One hole at infinite repulsion on a graph of five sites and six bonds

Four electrons, at most one to a site, move with the hopping T for each spin, whose one-particle matrix is also called T. For this Hamiltonian H, enclose the lowest eigenvalue E₀, and compare it with the fully polarized states, for
  (a) T = −(c₁†c₂ + c₁†c₃ + 2c₂†c₃ + c₂†c₄ + c₃†c₄ + c₄†c₅ + h.c.)
  (b) T = −(c₁†c₂ + 3c₁†c₃ + 2c₂†c₃ + c₂†c₄ + 3c₃†c₄ + 2c₄†c₅ + h.c.)
  (c) T = (c₁†c₂ + c₁†c₃ + c₂†c₃ + c₂†c₄ + c₃†c₄ + c₄†c₅ + h.c.)

Bounds are rounded outwards (lower ones down, upper ones up). Percentages come from the rounded numbers as printed.

(a) Split a state by the hole's site. Each hop maps one part unitarily onto another, so by Cauchy–Schwarz the energy is at least that of one particle whose amplitudes are the parts' norms, with every hopping negative (Nagaoka). For a positive vector, the least ratio of image to vector bounds that matrix from below. The negative hoppings map (14, 23, 23, 16, 5) to (−46, −76, −76, −51, −16), so E₀ ≥ −76/23 ≥ −3.3044.

Among polarized electrons the hole moves with −T. For the hole's amplitudes x in a polarized state, xᵀ(2 − T)x = (1/2)(x₄ + 2x₅)² + (1/2)(2x₁ + x₂ + x₃)² + (1/6)(3x₂ + 3x₃ + 2x₄)² + (5/6)x₄², so no polarized state lies below −2.

Pair the electrons instead, in singlets (i,j) = (c†ᵢ↑c†ⱼ↓ + c†ⱼ↑c†ᵢ↓)/√2, and add up one pairing for each site of the hole:
hole | singlets | amplitude a
1 | (2,3)(4,5) | −1
2 | (1,5)(3,4) | 4
3 | (1,5)(2,4) | 4
4 | (1,5)(2,3) | 3
5 | (1,4)(2,3) | 1
A hop moves one end of a singlet, and each loop of 2k sites by which two pairings differ gives their overlap a factor (−½)ᵏ⁻¹. The hops have the overlaps −1/2 on 1–2, 1–3; 1 on 2–3, 2–4, 3–4, 4–5. So ⟨H⟩ = −2Σ |Tᵢⱼ|·overlap·aᵢaⱼ/Σ aᵢ² = −2(2 + 2 + 32 + 12 + 12 + 3)/43 = −126/43 ≤ −2.9302, and no ground state is fully polarized.

Hence −3.3044 ≤ E₀ ≤ −2.9302, a gap of 13% of the trial energy's depth below the spectrum's mean (at 0). Numerically (uncertified) E₀ ≈ −3.0461, so the lower bound has 69% of the slack.

(b) The negative hoppings map (14, 13, 21, 16, 6) to (−76, −72, −116, −88, −32), so E₀ ≥ −72/13 ≥ −5.5385.

For the hole's amplitudes x in a polarized state, xᵀ(5 − T)x = (1/5)(2x₄ + 5x₅)² + (1/5)(5x₁ + x₂ + 3x₃)² + (1/80)(7x₂ + 16x₃ + 15x₄)² + (1/1072)(67x₂ − 5x₄)² + (457/335)x₄², so no polarized state lies below −5.

Pair the electrons instead:
hole | singlets | amplitude a
1 | (2,4)(3,5) | 3
2 | (1,5)(3,4) | 3
3 | (1,5)(2,4) | 6
4 | (1,5)(2,3) | 5
5 | (1,4)(2,3) | 2
The hops have the overlaps −1/2 on 1–2; 1 on 1–3, 2–3, 2–4, 3–4, 4–5. So ⟨H⟩ = −2(−9/2 + 54 + 36 + 15 + 90 + 20)/83 = −421/83 ≤ −5.0722, and no ground state is fully polarized.

Hence −5.5385 ≤ E₀ ≤ −5.0722, a gap of 9.2% of the trial energy's depth below the spectrum's mean (at 0). Numerically E₀ ≈ −5.2050, so the lower bound has 72% of the slack.

(c) The negative hoppings map (7, 9, 9, 8, 3) to (−18, −24, −24, −21, −8), so E₀ ≥ −8/3 ≥ −2.6667.

Here −T already has only negative hoppings, so a polarized state is a ground state. The amplitudes (5, 7, 7, 6, 2) go to (−14, −18, −18, −16, −6), and ⟨H⟩ = −430/163 ≤ −2.6380.

Hence −2.6667 ≤ E₀ ≤ −2.6380, a gap of 1.1% of the trial energy's depth below the spectrum's mean (at 0). Numerically E₀ ≈ −2.6412, so the lower bound has 89% of the slack.